An electron in a nanocrystal of tetrahedral symmetry with 28 facets

In nm, the crystal is cut out by x + y ≤ 8, x + y − z ≤ 8 and 2x + y + z ≤ 14, with their images under permutations of x, y and z and changes of two signs. Bound the lowest eigenvalue λ of the continuum −∇² with hard walls, and the confinement energy 38.1λ/m meV for an effective mass of m = 0.04 electron masses.

Bounds are rounded outwards (lower ones down, upper ones up). Gaps, percentages and energies in meV come from the printed bounds.

facet | copies | corners | area | distance from (0, 0, 0) | copies×area/distance
x + y = 8 | 12 | (6, 2, 0), (2, 6, 0), (4, 4, 2) | 4√2 | 4√2 | 12
x + y − z = 8 | 4 | (2, 0, −6), (1/2, 1/2, −7), (0, 2, −6), (0, 6, −2), (1/2, 7, −1/2), (2, 6, 0), (6, 2, 0), (7, 1/2, −1/2), (6, 0, −2) | 29√3 | 8√3/3 | 87/2
2x + y + z = 14 | 12 | (7, −1/2, 1/2), (7, 1/2, −1/2), (6, 2, 0), (4, 4, 2), (7/2, 7/2, 7/2), (4, 2, 4), (6, 0, 2) | 6√6 | 7√6/3 | 216/7

The volume is 128 + 928/3 + 336 = 2320/3, and a ball of that volume has a lower level (Faber–Krahn), so λ ≥ 0.3044. A trial state that is constant on scaled copies of the surface gives λ ≤ π²Σ(area/distance)/(3×volume) ≈ π²×86.357/(3×773.33), at most 0.3674.

The section at height z or −z has the area S = 120 − 8z − 11z² for 0 ≤ z ≤ 1/2, 368/3 − 56z/3 − z²/3 for 1/2 ≤ z ≤ 2, 376/3 − 64z/3 + z²/3 for 2 ≤ z ≤ 7/2, 60 + 16z − 5z² for 7/2 ≤ z ≤ 4, 188 − 48z + 3z² for 4 ≤ z ≤ 6 and 224 − 60z + 4z² for 6 ≤ z ≤ 7. By Faber–Krahn in the plane it costs at least V = (2.4048255…)²π/S, so the lowest level of −f″ + Vf is a lower bound. With each slab's least V, integrate −f″ + Vf = 0.274f downwards from f(7) = 0:

down to z | largest S | V ≥ | −f′/f
6.8 | 0.9600 | 18.9 | 6.18
6.4 | 3.840 | 4.73 | 2.53
6 | 8.000 | 2.27 | 1.70
5.6 | 13.28 | 1.36 | 1.28
5.2 | 19.52 | 0.930 | 1.03
4.8 | 26.72 | 0.679 | 0.846
4.4 | 34.88 | 0.520 | 0.707
4 | 44.00 | 0.412 | 0.595
3.6 | 52.80 | 0.344 | 0.503
3.2 | 60.48 | 0.300 | 0.428
2.8 | 68.21 | 0.266 | 0.362
2.4 | 76.05 | 0.238 | 0.304
2 | 84.00 | 0.216 | 0.250
1.6 | 91.95 | 0.197 | 0.199
1.2 | 99.79 | 0.182 | 0.150
0.8 | 107.52 | 0.168 | 0.101
0.4 | 115.0 | 0.157 | 0.052
0 | 120.0 | 0.151 | 0.0026

With no node and f still growing at the middle, λ ≥ 0.274. Among states even under x ↔ y and x ↔ −y, Liu's Crouzeix–Raviart bound (14200 faces) puts the first two levels above 0.303 and 0.564. Given the second, Lehmann–Goerisch turns each Ritz upper bound into a lower one, here with polynomials on 96 tetrahedra:

degree | functions | lower | upper | gap/upper | time
2 | 111 | 0.315 | 0.338 | 6.8% | 20 ms
3 | 390 | 0.32711 | 0.32805 | 0.29% | 50 ms
4 | 946 | 0.32754 | 0.32778 | 0.073% | 0.1 s
6 | 3273 | 0.327668 | 0.327704 | 0.011% | 0.5 s

With 0.327668 ≤ λ ≤ 0.327704, the energy is 312.103 to 312.139 meV, of which Faber–Krahn proves 93% and the slices 84%. The lowest level that is odd under x ↔ y lies in [0.6535, 0.6548], by the same method, so it is 310.3 to 311.6 meV higher.